Casimir inequalities for a spin-½ Heisenberg strip with four sites and one hexagon per cell

Each cell n ∈ ℤ has spins aₙ, bₙ, cₙ and dₙ of length ½ (ħ = 1), and

H = Σₙ [aₙ·bₙ + cₙ·aₙ₊₁ + aₙ·aₙ₊₁ + bₙ·dₙ + dₙ·cₙ₊₁].

Bound the ground-state energy per cell, e, in exact rationals by adding angular momenta.

Bounds and percentage ranges are rounded outwards (lower ends down, upper ends up), but a fraction's decimal after ≈ is rounded to the nearest. The gap and percentages come from the printed bounds.

Averaged over n, let x = ⟨aₙ·bₙ + cₙ·aₙ₊₁⟩/2, y = ⟨aₙ·aₙ₊₁⟩ and z = ⟨bₙ·dₙ + dₙ·cₙ₊₁⟩/2, so that e = 2x + y + 2z. A block here is two groups of spins, with one coupling inside each and one between them. The pairs in a group of total length A add up to [A(A + 1) − Σs(s + 1)]/2, and groups of lengths A ≥ B have a scalar product in [−B(A + 1), AB]. A block's lowest level, averaged over its images under the lattice's symmetries, is a linear inequality on the means, and a linear program combines these.

Single bonds give x ≥ −3/4, y ≥ −3/4 and z ≥ −3/4, so e ≥ −3/2 − 3/4 − 3/2 = −15/4 = −3.75.

Blocks of three spins:
- a₂·(c₁ + b₂) ≥ −½×(1 + 1), so x ≥ −1/2 (the last optimum had −3/4).
- a₂·(a₁ + a₃) ≥ −½×(1 + 1), so y ≥ −1/2 (was −3/4).
- d₁·(b₁ + c₂) ≥ −½×(1 + 1), so z ≥ −1/2 (was −3/4).
Then e = 2x + y + 2z ≥ −1 − 1/2 − 1 = −5/2 = −2.5. An optimal point is x = −1/2, y = −1/2, z = −1/2.

Blocks of four spins:
- a₂·(a₁ + c₁ + b₂) ≥ −½×(3/2 + 1), so 2x + y ≥ −5/4 (was −3/2).
Then e = (2x + y) + 2z ≥ −5/4 − 1 = −9/4 = −2.25. An optimal point is x = −5/12, y = −5/12, z = −1/2. Such blocks of five or six gain nothing in x, y and z alone.

All two-group blocks of up to six among nine consecutive spins (ordered a₁, b₁, c₁, d₁, a₂, …), with 21 unknowns, stay at −9/4.

From above, take products of blocks in which two groups at full length are coupled to their least total spin. The projection theorem gives the moments, and a bond between blocks has their product. Periods of 1 and 2 cells were searched.
- Single spins, repeated every two cells: point a₁, c₁, d₁, b₂ up and b₁, a₂, c₂, d₂ down. Then x = −1/4, y = −1/4 and z = −1/4, so e ≤ −5/4 = −1.25.
- Pairs, repeated every cell: couple a₁ with b₁ to a singlet, so that ⟨a₁·b₁⟩ = −3/4; likewise d₁ with c₂. Then x = (−3/4 + 0)/2 = −3/8, y = 0 and z = (0 − 3/4)/2 = −3/8, so e ≤ −3/2 = −1.5.
- Up to five spins, repeated every two cells: couple b₁ + c₂ (spin 1) with d₁ to total spin ½, pointing down, so that, for example, ⟨b₁·d₁⟩ = −1/2, ⟨bᶻ₁⟩ = −1/3 and ⟨dᶻ₁⟩ = 1/6; likewise b₂ + c₃ with d₂, pointing up; point a₁ up and a₂ down. Then x = −1/6, y = −1/4 and z = −1/2, so e ≤ −19/12 ≈ −1.5833.

Numerically, locally translation-invariant density matrices on 11 spins certify e ≥ −2.020 (1 s for the best cluster tried), and a matrix-product state of bond dimension 32 certifies e ≤ −1.948 (2 s). The gap between the rational bounds −9/4 and −19/12 is 0.667, about 34% of |e| ≈ 1.948. By the numerical bounds, the rational lower bound's own error is 34 to 46% of that gap.

The matrix-product state has x = −0.366, y = −0.280 and z = −0.468 (uncertified). Its excess over −9/4 is the sum of each inequality's slack times its multiplier:

inequality | slack | multiplier | product
2x + y ≥ −5/4 | 0.238 | 1 | 0.238
z ≥ −1/2 | 0.032 | 2 | 0.064

These products, from the rounded means, add up to 0.302.